Building a superpotential for the soft-core Coulomb potential in four dimensions, one function at a time

In the continuum in four dimensions, H = −½∇² + V(r) in atomic units, with V(r) = −1/√(r² + 0.25). Bound the lowest level E with ℓ = 0 and with ℓ = 2 by factorizing H. Errors are relative to the binding energy.

Bounds are rounded outwards (lower ones down, upper ones up). Errors come from the printed numbers, unless stated otherwise.

For ℓ = 0 and any φ(r), let A = d/dr − 3/(2r) + φ. On reduced radial functions H = ½A†A + L, where L = V + ½(φ′ + 3φ/r − φ²), so E ≥ inf L (Barta), as A†A ≥ 0. If the solution of Au = 0 has a finite norm and energy, it gives the upper bound ⟨L⟩. Maximizing inf L is a convex problem. Of 27 candidate terms, each step adds the one that does best and can be rounded and proved in interval arithmetic, with near ties going to the shorter formula. A few of the others, picked by rank, are compared with it, using unrounded and uncertified optima. The tables give each step's bounds, L at a few radii, and the time to round and prove the lower bound. Errors are measured from the middle of the node count's interval.

1. Alone, a constant leaves an error of 6.3%. Using 1/(10 + r) instead would make it 3.1 times as large, and using e^(−0.1r) instead would make it 3.6 times as large. With φ = 0.63, L = 0.945/r − 0.19845 − 1/√(0.25 + r²) ≥ −0.213, tightest at r ≈ 2.5. Here u = r^(3/2) exp(−0.63r).
2. Adding r/√(1 + r²) removes 88% of the error. That gain would be 88% as large with e^(−r), 50% with r e^(−0.04r²) and under 1% with 1/r. With φ = 0.2 + 0.419r/√(1 + r²), L = 0.3/r − 0.02 − 1/√(0.25 + r²) + 0.838/√(1 + r²) − 0.0838r/√(1 + r²) − 0.0877805r²/(1 + r²) − 0.2095r²/(1 + r²)^(3/2) ≥ −0.202, tightest at r ≈ 3.1. Here u = r^(3/2) exp(−0.2r − 0.419√(1 + r²)).
3. Adding r/(4 + r²) removes 61% of the error. That gain would be 87% as large with r e^(−r²), 78% with e^(−0.2r) and under 1% with 1/r. With φ = 0.22 + 0.4135r/√(1 + r²) − 0.065r/(4 + r²), L = 0.33/r − 0.0242 − 1/√(0.25 + r²) + 0.827/√(1 + r²) − 0.09097r/√(1 + r²) − 0.085491125r²/(1 + r²) − 0.13/(4 + r²) + 0.0143r/(4 + r²) − 0.20675r²/(1 + r²)^(3/2) + 0.0268775r²/((4 + r²)√(1 + r²)) + 0.0628875r²/(4 + r²)² ≥ −0.20105, tightest at r ≈ 8.4.

A validated node count gives −0.2004372 < E < −0.2004371.
step | lower | error | upper | error | L(0.6) | L(1.8) | L(3.1) | L(5) | L(9) | time
1 | −0.213 | 6.3% | −0.1983 | 1.1% | 0.096 | −0.209 | −0.212 | −0.208 | −0.204 | 6 ms
2 | −0.202 | 0.78% | −0.200423 | 0.0071% | −0.1957 | −0.1997 | −0.2019 | −0.2007 | −0.1979 | 20 ms
3 | −0.20105 | 0.31% | −0.200420 | 0.0086% | −0.1865 | −0.20078 | −0.20103 | −0.20102 | −0.20104 | 0.2 s

Refitting without one term multiplies the final unrounded error by 130 (a constant), 20 (r/√(1 + r²)) and 2.5 (r/(4 + r²)). At step 3 the dual optimum (uncertified), the lowest-energy distribution that these terms can't rule out, puts probabilities 0.11, 0.72 and 0.17 at r ≈ 0.948, 2.83 and 8.13. Its ⟨r⟩ ≈ 3.52 and ⟨V⟩ ≈ −0.374 compare with the true 3.34 and −0.372.

For ℓ = 2, L = V + ½(φ′ + 7φ/r − φ²).

1. Alone, a constant leaves an error of 0.10%. Using 1/(50 + r) instead would make it 56 times as large, and using e^(−0.02r) instead would make it 69 times as large. With φ = 0.285, L = 0.9975/r − 0.0406125 − 1/√(0.25 + r²) ≥ −0.040749, tightest at r ≈ 12. Here u = r^(7/2) exp(−0.285r).
2. Adding r/√(25 + r²) removes 90% of the error. That gain would be 89% as large with e^(−0.2r). With φ = 0.278 + 0.007204r/√(25 + r²), L = 0.973/r − 0.038642 − 1/√(0.25 + r²) + 0.028816/√(25 + r²) − 0.002002712r/√(25 + r²) − 0.000025948808r²/(25 + r²) − 0.003602r²/(25 + r²)^(3/2) ≥ −0.040711, tightest at r ≈ 7.5 and 16. Here u = r^(7/2) exp(−0.278r − 0.007204√(25 + r²)).
3. Adding e^(−0.2r) removes 32% of the error. That gain would be 30% as large with r/(400 + r²). With φ = 0.274 + 0.01128r/√(25 + r²) + 0.00244e^(−0.2r), φ′ = 0.282/(25 + r²)^(3/2) − 0.000488e^(−0.2r) and L ≥ −0.0407096, tightest at r ≈ 6.1, 14 and 37.

A validated node count gives −0.0407066223 < E < −0.0407066221.
step | lower | error | upper | error | L(5) | L(9.1) | L(13) | L(19) | L(30) | time
1 | −0.040749 | 0.10% | −0.04070638 | 0.00059% | −0.040120 | −0.040722 | −0.040748 | −0.040726 | −0.040691 | 10 ms
2 | −0.040711 | 0.011% | −0.040706604 | 0.000045% | −0.0406580 | −0.0407099 | −0.0407103 | −0.0407106 | −0.0407058 | 50 ms
3 | −0.0407096 | 0.0073% | −0.040706611 | 0.000028% | −0.0406955 | −0.0407071 | −0.0407094 | −0.0407090 | −0.0407091 | 90 ms

At step 3 the dual optimum (uncertified), the lowest-energy distribution that these terms can't rule out, puts probabilities 0.12, 0.85 and 0.03 at r ≈ 6.0, 14 and 39. Its ⟨r⟩ ≈ 13.8 and ⟨V⟩ ≈ −0.0814 compare with the true 14.0 and −0.0812.

These factorizations alone put the excitation energy between 0.15971 and 0.16035.